A ring of 18 squares around 1/6 of a flux quantum

· · A B C · ·
D E F ○ G H I
J K ○ ○ ○ L ·
M N O P Q R ·

A flux f = 1/6 threads the hole ○, and the lettered unit squares are field-free, with Neumann walls. Bound the lowest eigenvalue λ₁ of the continuum magnetic Laplacian.

Bounds, including those on the difference between two levels, are rounded outwards (lower ones down, upper ones up). Gaps and that difference come from the printed bounds.

For an upper bound, let ψ have constant modulus, and let its phase change only across the strips from the hole to the outside: B, L, O, P and Q of length 1; AF, CG and JK of length 2; DEF and GHI of length 3. They cross at right angles in F and G, and add like resistors, to Σ1/length = 43/6, so λ₁ ≤ (π/3)²/(18×43/6) ≤ 0.00851.

From below, split ψ into its means on the squares and a remainder, which costs at least π². That gives 1/λ₁ ≤ 1/a + 1/π², where a is the lowest level of the squares' graph Laplacian, with the phase π/3 on NO. Less 0.00455, that matrix has these Gaussian pivots:

square | neighbours | diagonal | pivot
A | B F | 1.99545 | 1.995
B | A C | 1.99545 | 1.494
C | B G | 1.99545 | 1.326
D | E J | 1.99545 | 1.995
E | D F K | 2.99545 | 2.494
F | A E | 1.99545 | 0.841
G | C H | 1.99545 | 1.165
H | G I L | 2.99545 | 2.137
I | H | 0.99545 | 0.528
J | D K M | 2.99545 | 2.340
K | E J N | 2.99545 | 1.651
L | H R | 1.99545 | 1.103
M | J N | 1.99545 | 1.376
N | K M O | 2.99545 | 1.075
O | N P | 1.99545 | 1.065
P | O Q | 1.99545 | 1.057
Q | P R | 1.99545 | 1.049
R | L Q | 1.99545 | 4.8×10⁻⁵

All 18 are positive, so a > 0.00455 and λ₁ ≥ 0.00454. On Crouzeix–Raviart triangles of diameter h:

h | edges | Liu's bound | linear Ritz | gap/Ritz | time
1 | 124 | 0.00525 | 0.00670 | 22% | 20 ms
1/2 | 464 | 0.00558 | 0.00617 | 9.6% | 40 ms
1/4 | 1792 | 0.00574 | 0.00598 | 4.0% | 50 ms
1/8 | 7040 | 0.005807 | 0.005900 | 1.6% | 0.2 s

Given Liu's bound on a higher level, Lehmann–Goerisch with quartic elements encloses two.

f | graph bound | given | λ₁ | λ₂ | strips' bound
1/12 | 0.00113 | λ₃ ≥ 0.295 | 0.001467 to 0.001468 | 0.1497 to 0.1498 | π²/4644 ≤ 0.00213
1/6 | 0.00454 | λ₃ ≥ 0.318 | 0.005852 to 0.005853 | 0.1329 to 0.1330 | π²/1161 ≤ 0.00851
1/4 | 0.0100 | λ₃ ≥ 0.348 | 0.01309 to 0.01310 | 0.1123 to 0.1124 | π²/516 ≤ 0.0192
1/3 | 0.0178 | λ₃ ≥ 0.382 | 0.02303 to 0.02304 | 0.09158 to 0.09159 | 4π²/1161 ≤ 0.0341
5/12 | 0.0273 | λ₃ ≥ 0.416 | 0.03515 to 0.03516 | 0.07254 to 0.07255 | 25π²/4644 ≤ 0.0532
1/2 | 0.0345 | λ₃ ≥ 0.436 | 0.04448 to 0.04449 | 0.06084 to 0.06086 | π²/129 ≤ 0.0766

At f = 1/2 they avoid crossing by 0.0163 to 0.0164, and the lower quartic state has these probabilities, in percent and uncertified:

   ·    ·  7.8  5.7  3.7    ·    ·
10.6 10.0  9.0    ○  2.3  1.1  1.0
10.4  9.7    ○    ○    ○  0.2    ·
10.0  8.7  5.9  2.9  0.9  0.1    ·